Local energies of the bond-alternating XXZ chain

Each cell n ∈ ℤ has two spins ½, with Pauli matrices (Xₙ, Yₙ, Zₙ) and (X′ₙ, Y′ₙ, Z′ₙ), and

H = Σₙ [XₙX′ₙ + YₙY′ₙ + ZₙZ′ₙ + 0.5 (X′ₙXₙ₊₁ + Y′ₙYₙ₊₁) − 1.5 Z′ₙZₙ₊₁].

Bound the ground-state energy per cell, e, by Barta's inequality with Jastrow functions.

Bounds are rounded outwards (lower ones down, upper ones and ⟨H⟩ up), but a fraction's decimal after ≈ is rounded to the nearest. Gaps come from the printed bounds.

Turning sites 1, 2, 3, 4, … by π about z leaves no positive off-diagonal element. The ground state is then nonnegative, so for any ψ > 0, e is an average of the local energy Hψ/ψ per cell over configurations, and at least its minimum. A pattern lists the sites in the order 1, 1′, 2, … and repeats.

For ψ = 1 the local energy is −0.5 on ↑↑, −2.5 on ↑↓, −1.5 on ↑↑↑↓, 1.5 on ↑↑↓↓, −4.5 on ↑↓↓↑, −19/6 on ↑↑↑↓↓↑ and −23/6 on ↑↓↑↓↓↑, and a search of all patterns finds nothing lower than −4.5.

For ψ = Πₙ u^((1/2) ZₙZ′ₙ) v^((1/2) Z′ₙZₙ₊₁), lowering Zₙ and raising Z′ₙ multiplies ψ by v^(−Z′ₙ₋₁ + Zₙ₊₁); lowering Z′ₙ and raising Zₙ₊₁, by u^(−Zₙ + Z′ₙ₊₁) (with the values before the move).

pattern | local energy | at u = 5/12, v = 11/8
↑↑ | −0.5 | −0.5000
↑↓ | 0.5 − 2v² − u² | −3.4549
↑↑↑↓ | −1.5 | −1.5000
↑↑↓↓ | 2.5 − u⁻² | −3.2600
↑↓↓↑ | −2.5 − 2v⁻² | −3.5579

Each piece of the local energy depends on at most four consecutive spins, so a configuration is a path through overlapping words, and the lowest is a cycle. The table shows a few, including the lowest from a search of them all, the pattern ↑↓↓↑, so e ≥ −861/242 ≈ −3.5579.

A matrix-product state of bond dimension 32 gives e ≤ −3.324. Each row below optimizes one factor for every product of z components of its type and of even degree. Distances count places in the order above. The factors printed above were simplified, so a row of the same type can do better. A gap is the distance to −3.324 as a fraction of |e| ≈ 3.324.

products | factors | e ≥ | gap | some lowest patterns | ⟨H⟩ in ψ | time
pairs, distance ≤ 1 | 2 | −3.535 | 6.3% | ↑↓, ↑↑↓↓, ↑↓↓↑ | −2.901 | 0.02 s
pairs, distance ≤ 2 | 4 | −3.535 | 6.3% | ↑↓, ↑↑↓↓, ↑↓↓↑ | −2.604 | 0.01 s
pairs, distance ≤ 3 | 6 | −3.403 | 2.4% | ↑↓, ↓↑, ↑↑↓↓ | −2.993 | 0.05 s
pairs, distance ≤ 4 | 8 | −3.399 | 2.3% | ↑↓, ↓↑, ↑↑↓↓ | −3.095 | 0.03 s
pairs, distance ≤ 5 | 10 | −3.373 | 1.5% | ↑↑↓↓, ↑↓↓↑, ↑↑↑↑↓↓ | −3.040 | 0.1 s
pairs, distance ≤ 6 | 12 | −3.373 | 1.5% | ↑↑↓↓, ↑↓↓↑, ↑↑↑↑↓↓ | not computed | 0.3 s
degree ≤ 4, distance ≤ 3 | 8 | −3.396 | 2.2% | ↑↓↓↑, ↑↑↓↓↑↓, ↑↑↓↓↓↑ | −3.126 | 0.03 s
degree ≤ 4, distance ≤ 4 | 16 | −3.393 | 2.1% | ↑↓↓↑, ↑↑↑↓↓↓, ↑↑↓↓↑↓ | −3.272 | 0.1 s

So local energies and that state give −3.373 ≤ e ≤ −3.324. The lower bound comes from the optimized factors of the row “pairs, distance ≤ 5”, by a separate certificate that is not printed. For comparison, locally translation-invariant density matrices on eight spins give e ≥ −3.355 (0.9 s), a gap of 0.031, which is 1.6 times narrower than the 0.049 of local energies. Altogether, with those density matrices, −3.355 ≤ e ≤ −3.324.